Six-state clock model on the pyrochlore lattice, with J₁ and J₃

The infinite pyrochlore lattice has sites (0,0,0), (1,1,0), (1,0,1), (0,1,1), repeated with periods (2,2,0), (2,0,2) and (0,2,2), with metric R² = x² + y² + z². Each site has an angle φ that is a multiple of 60°, and H = Σ 2J cos(φᵢ − φⱼ), counting each pair once, with couplings labelled by symmetry class.

class | R² | example | pairs per site
1 | 2 | (0,0,0) to (1,1,0) | 3
3 | 8 | (0,0,0) to (−2,2,0), no site at its midpoint | 3

Bound the ground-state energy per site, E₀, for (J₁, J₃) = (−1, 1), (1, 1) and (2, −1).

With spatial averages C = ⟨2cos(φᵢ − φⱼ)⟩, the energy per site is E = 3J₁C₁ + 3J₃C₃. An inequality that holds in every state of a small cluster can be averaged over all the cluster's symmetry images. That makes it a linear constraint on these moments in any configuration, periodic or not. Below, a, b, c, … are the values on a cluster's sites, in order, and brackets give the classes of their pairs. Each step adds a constraint that the last optimum violates, and minimizes E again. The steps were picked from a wider search, with the final certificate known.

For (−1, 1), E = −3C₁ + 3C₃. Term by term, E ≥ −12 at the moments (C₁, C₃) = (2, −2).
On the equilateral triangle a (0,0,0), b (−2,2,0), c (−2,0,2) [all pairs in class 3], with [ab] for 2cos(a − b), [ab] + [ac] + [bc] ≥ −3 in all 6³ states, so L₁ = 1 + C₃ ≥ 0. It was −1 at the last optimum; now linear programming gives E ≥ −9 at (2, −1).
On the 4-site cluster a (1,1,0), b (2,2,0), c (1,0,1), d (2,0,2) [ab, ac, cd in class 1; bd in 3], −3[ab] − 3[ac] + 2[bd] − 3[cd] ≥ −14 in all 6⁴ states, so L₂ = 14 − 9C₁ + 2C₃ ≥ 0. It was −6; now E ≥ −7 at (4/3, −1).
On a (1,1,0), b (2,2,0), c (1,0,1), d (0,1,1), e (2,0,2), add these lines, whose means follow the arrows:
  3[ac] − 4([ad] + [cd]) − 7([ab] + [ce]) → −19C₁
  10[be] → 10C₃
  6([bd] + [de]) − 6([ae] + [bc]) → 0, in a further class 2, with R² = 6
Over 6⁵ states the least sum is −34, so L₃ = 34 − 19C₁ + 10C₃ ≥ 0. It was −4/3; now E ≥ −129/19 at (24/19, −1).
On a (1,1,0), b (2,2,0), c (1,0,1), d (0,1,1), e (2,0,2), f (0,2,2), add:
  −2([ac] + [ad] + [cd]) − 3([ab] + [ce] + [df]) → −15C₁
  6([be] + [bf] + [ef]) → 18C₃
Over 6⁶ states the least sum is −32, so L₄ = 32 − 15C₁ + 18C₃ ≥ 0. It was −94/19; now E ≥ −133/22 at (47/33, −13/22).
On the regular hexagon a (1,1,0), b (2,2,0), c (1,0,1), d (3,2,1), e (2,0,2), f (3,1,2), add:
  −2([ab] + [ac] + [bd] + [ce] + [df] + [ef]) → −12C₁
  [af] + [be] + [cd] → 3C₃
Over 6⁶ states the least sum is −18, so L₅ = 6 − 4C₁ + C₃ ≥ 0. It was −19/66; now E ≥ −6 at (4/3, −2/3).
The certificate is E + 6 = (3/19)L₄ + (3/19)L₅, in which no term is negative. From above, a search of periodic cells suggests φ = 240° at (1,1,0), (3,3,0), (−1,1,2), (1,3,2); φ = 60° at (−1,3,0), (1,−1,2), (3,1,2), (1,1,4); φ = 300° at (0,0,0), (1,0,1), (0,1,1), (0,2,2), (0,3,3); φ = 120° at (3,2,1), (0,−2,2), (0,−1,3), (0,0,4), (0,1,5); φ = 180° at (2,1,−1), (1,2,−1), (2,2,0), (2,3,1), (−2,0,2), (−1,0,3), (1,0,5); otherwise φ = 0°, with periods (4,4,0), (4,0,4), (0,4,4) (32-site cell). Per cell 2cos(φᵢ − φⱼ) sums to 112 over 96 and −64 over 96 pairs, and the moments are (7/6, −2/3), so −6 ≤ E₀ ≤ −11/2. The gap, (3/19)·(5/2) + (3/19)·(2/3) = 1/2, comes from L₄ = 5/2 and L₅ = 2/3. The search did not close it.
Relative to the ordering energy (a uniformly random configuration’s energy minus this one’s), 11/2, the gap went 118%, 64%, 27%, 23%, 9.9%, 9.1%, and dropping one constraint widens it to 23% (L₄) or 9.9% (L₅). The simpler choice of φ = 240° at (5,0,1), (1,2,3); φ = 180° at (0,0,0), (0,2,6); φ = 60° at (4,0,0), (0,2,2); φ = 0° at (1,0,1), (1,2,7); φ = 300° at (2,2,0), (3,3,0), (0,1,1), (4,1,1), (1,3,2), (0,0,4), (0,1,5), (1,3,6); otherwise φ = 120°, with periods (2,0,2), (0,4,0), (6,0,−6) (24-site cell) has moments (−2/3, −5/6), so the certificate's nonzero terms are L₄ = 27 and L₅ = 47/6, and it lies (3/19)·27 + (3/19)·(47/6) = 11/2 above the lower bound.

For (1, 1), E = 3C₁ + 3C₃. With L₁ to L₅, E ≥ −9 at (−2, −1).
On (0,0,0), (1,1,0), (1,0,1) [all pairs in class 1], [ab] + [ac] + [bc] ≥ −3 in all 6³ states, so L₆ = 1 + C₁ ≥ 0. It was −1; now E ≥ −6 at (−1, −1).
On the regular tetrahedron a (0,0,0), b (1,1,0), c (1,0,1), d (0,1,1) [all pairs in class 1], [ab] + [ac] + [ad] + [bc] + [bd] + [cd] ≥ −4 in all 6⁴ states, so L₇ = 2 + 3C₁ ≥ 0. It was −1; now E ≥ −5 at (−2/3, −1).
The certificate is E + 5 = 3L₁ + L₇. Take φ = 300° at (1,2,−1), (1,0,1), (2,3,1), (1,−2,3), (0,−1,3), (0,1,5); φ = 240° at (0,0,0), (1,5,0), (0,2,2), (1,3,2), (1,1,4), (0,4,4); φ = 180° at (1,−2,−1), (0,3,−1), (3,2,1), (0,5,1), (3,0,3), (2,1,3); φ = 120° at (1,3,−2), (1,1,0), (2,2,0), (0,−2,2), (1,−1,2), (0,0,4); φ = 60° at (0,−1,−1), (0,1,1), (1,4,1), (1,2,3), (0,3,3), (1,0,5); otherwise φ = 0°, with periods (4,0,0), (2,6,0), (2,0,6) (36-site cell). Per cell 2cos(φᵢ − φⱼ) sums to −72 over 108 and −108 over 108 pairs, which matches the optimum, so E₀ = −5.
Relative to the ordering energy, 5, the gap went 80%, 20%, 0, and dropping one constraint reopens it to 60% (L₁) or 20% (L₇). For general couplings the multipliers are 3J₃ on L₁ and J₁ on L₇. Varying J₃ alone, the proof holds for J₃ ≥ 0. Below 0 the structure is beaten by φ = 240° at (1,1,0); φ = 180° at (0,1,1); φ = 60° at (0,0,0); otherwise φ = 0°, with periods (2,2,0), (2,0,2), (0,2,2) (4-site cell), with moments (−2/3, 2).

For (2, −1), E = 6C₁ − 3C₃. With L₁ to L₇, E ≥ −10 at (−2/3, 2).
The certificate is E + 10 = 2L₇ + 3(2 − C₃). Take φ = 240° at (1,1,0); φ = 180° at (0,1,1); φ = 60° at (0,0,0); otherwise φ = 0°, with periods (2,2,0), (2,0,2), (0,2,2) (4-site cell). Per cell 2cos(φᵢ − φⱼ) sums to −8 over 12 and 24 over 12 pairs, which matches the optimum, so E₀ = −10.
Relative to the ordering energy, 10, dropping one constraint reopens the gap to 20% (L₇). For general couplings the multipliers are J₁ on L₇ and −3J₃ on (2 − C₃). Varying J₃ alone, the proof holds for J₃ ≤ 0. Above 0 the structure is beaten by φ = 240° at (5,0,1), (1,2,3); φ = 180° at (0,0,0), (0,2,6); φ = 60° at (4,0,0), (0,2,2); φ = 0° at (1,0,1), (1,2,7); φ = 300° at (2,2,0), (3,3,0), (0,1,1), (4,1,1), (1,3,2), (0,0,4), (0,1,5), (1,3,6); otherwise φ = 120°, with periods (2,0,2), (0,4,0), (6,0,−6) (24-site cell), with moments (−2/3, −5/6).

The searches whose results were kept took 0.6 s.